The fourth gap of the optical superlattice 4 cos 2x + 6 cos 4x + 8 cos 6x

An atom on the infinite line has H = −d²/dx² + V with V = 4 cos 2x + 6 cos 4x + 8 cos 6x, of period π, in recoil units. Bound the gap between bands 4 and 5.

Bounds are rounded outwards (lower ones down, upper ones up). Percentages, and bounds on the gap for this V, come from the printed numbers.

V is even, so by Floquet theory gap n lies between the levels aₙ and bₙ that grow out of cos nx and sin nx. Here they are a₄ and b₄, of period π. Subdividing the period proves V ≥ v = −10.2, against −18 from the amplitudes alone.

a₄ is the third level among 1, cos 2x, cos 4x, …, where
V × 1 = 4 cos 2x + 6 cos 4x + 8 cos 6x
V cos 2x = 2 + 3 cos 2x + 6 cos 4x + 3 cos 6x + 4 cos 8x
V cos 4x = 3 + 6 cos 2x + 2 cos 6x + 3 cos 8x + 4 cos 10x
V cos 6x = 4 + 3 cos 2x + 2 cos 4x + 2 cos 8x + 3 cos 10x + 4 cos 12x
V cos 8x = 4 cos 2x + 3 cos 4x + 2 cos 6x + 2 cos 10x + 3 cos 12x + 4 cos 14x
Twice the mean of f(H − E)g, for f and g up to cos 8x, is the matrix

  [−2E, 4, 6, 8, 0]
  [4, 7 − E, 6, 3, 4]
  [6, 6, 16 − E, 2, 3]
  [8, 3, 2, 36 − E, 2]
  [0, 4, 3, 2, 64 − E]

At E = 18.88 its pivots in Gaussian elimination (exact in sign) are −37.8, −11.5, 1.92, 4.33 and −1.02. As three are negative, min–max gives a₄ < 18.88. On the omitted waves H − E ≥ q² + v − E, where q ≥ 10 is the wave number. So the Schur complement is at least the matrix minus Σ uuᵀ/(q² + v − E), with u each wave's column of couplings. For the lower bound take E = 18.76:

omitted | u | denominator
cos 10x | (0, 0, 4, 3, 2) | 100 − 10.2 − 18.76 = 71.04
cos 12x | (0, 0, 0, 4, 3) | 144 − 10.2 − 18.76 = 115.04
cos 14x | (0, 0, 0, 0, 4) | 196 − 10.2 − 18.76 = 167.04

The entries that change are
(3, 3): −2.76 − 16/71.04 ≈ −2.98523
(3, 4): 2 − 12/71.04 ≈ 1.83108
(3, 5): 3 − 8/71.04 ≈ 2.88739
(4, 4): 17.24 − 9/71.04 − 16/115.04 ≈ 16.97423
(4, 5): 2 − 6/71.04 − 12/115.04 ≈ 1.81123
(5, 5): 45.24 − 4/71.04 − 9/115.04 − 16/167.04 ≈ 45.00967

The pivots become −37.5, −11.3, 1.86, 4.53 and 0.555. As only two are negative, a₄ ≥ 18.76.

b₄ is the second level among sin 2x, sin 4x, sin 6x, …, where
V sin 2x = −3 sin 2x − 2 sin 4x + 3 sin 6x + 4 sin 8x
V sin 4x = −2 sin 2x + 2 sin 6x + 3 sin 8x + 4 sin 10x
V sin 6x = 3 sin 2x + 2 sin 4x + 2 sin 8x + 3 sin 10x + 4 sin 12x
V sin 8x = 4 sin 2x + 3 sin 4x + 2 sin 6x + 2 sin 10x + 3 sin 12x + 4 sin 14x
V sin 10x = 4 sin 4x + 3 sin 6x + 2 sin 8x + 2 sin 12x + 3 sin 14x + 4 sin 16x
Up to sin 10x the matrix is

  [1 − E, −2, 3, 4, 0]
  [−2, 16 − E, 2, 3, 4]
  [3, 2, 36 − E, 2, 3]
  [4, 3, 2, 64 − E, 2]
  [0, 4, 3, 2, 100 − E]

At E = 15.88 its pivots are −14.9, 0.389, 14.2, 29.8 and −0.440. As two are negative, b₄ < 15.88. For the lower bound take E = 15.87:

omitted | u | denominator
sin 12x | (0, 0, 4, 3, 2) | 144 − 10.2 − 15.87 = 117.93
sin 14x | (0, 0, 0, 4, 3) | 196 − 10.2 − 15.87 = 169.93
sin 16x | (0, 0, 0, 0, 4) | 256 − 10.2 − 15.87 = 229.93

The entries that change are
(3, 3): 20.13 − 16/117.93 ≈ 19.994
(3, 4): 2 − 12/117.93 ≈ 1.898
(3, 5): 3 − 8/117.93 ≈ 2.932
(4, 4): 48.13 − 9/117.93 − 16/169.93 ≈ 47.960
(4, 5): 2 − 6/117.93 − 12/169.93 ≈ 1.879
(5, 5): 84.13 − 4/117.93 − 9/169.93 − 16/229.93 ≈ 83.974

The pivots become −14.9, 0.399, 14.2, 30.3 and 3.32. As only one is negative, b₄ ≥ 15.87.

So 2.88 ≤ a₄ − b₄ ≤ 3.01. With other numbers of waves in each sector:

waves | b₄ | a₄ | uncertainty/gap | time
3 | [15.82, 16.14] | [17.5, 20.3] | 108% | 2 ms
4 | [15.85, 16.04] | [18.66, 19.19] | 25% | 2 ms
5 | [15.8765, 15.8792] | [18.76, 18.88] | 4.2% | 2 ms
6 | [15.87677, 15.87742] | [18.774, 18.788] | 0.51% | 2 ms
7 | [15.87680, 15.87692] | [18.7753, 18.7765] | 0.046% | 3 ms
8 | [15.8768104, 15.8768122] | [18.775418, 18.775468] | 0.0018% | 3 ms
9 | [15.87681053, 15.87681075] | [18.7754195, 18.7754269] | 0.00026% | 2 ms

The gap therefore lies in [2.89860875, 2.89861637]. Against a₄ ≈ 18.77542, the upper bound from five waves, 18.87314, is 0.09772 too high and the lower one, 18.76381, is 0.01161 too low. Using the smallest denominator throughout would leave it 0.01932 too low. Aronszajn's projection of V − v on the same waves leaves it 0.00722 too low.

Perturbatively, a₄ − b₄ is about twice the amplitude for scattering from wave number −4 to 4. Keeping only forward steps:
−4 → −2 → 0 → 2 → 4: 2×2×2×2/(12×16×12) ≈ 0.00694
−4 → −2 → 0 → 4: 2×2×3/(12×16) ≈ 0.0625
−4 → −2 → 2 → 4: 2×3×2/(12×12) ≈ 0.0833
−4 → −2 → 4: 2×4/12 ≈ 0.667
−4 → 0 → 2 → 4: 3×2×2/(16×12) ≈ 0.0625
−4 → 0 → 4: 3×3/16 ≈ 0.563
−4 → 2 → 4: 4×2/12 ≈ 0.667
Twice their sum is about 4.22, which is 1.46 times the true value.

Changing one amplitude:

amplitude of cos 6x | a₄ − b₄
−8 | [−0.623, −0.622]
0 | [1.39, 1.40]
4 | [2.30, 2.31]
8 | [2.89, 2.90]
16 | [3.24, 3.25]
24 | [3.03, 3.04]

The change of sign proves that gap 4 closes for some amplitude between −8 and 0.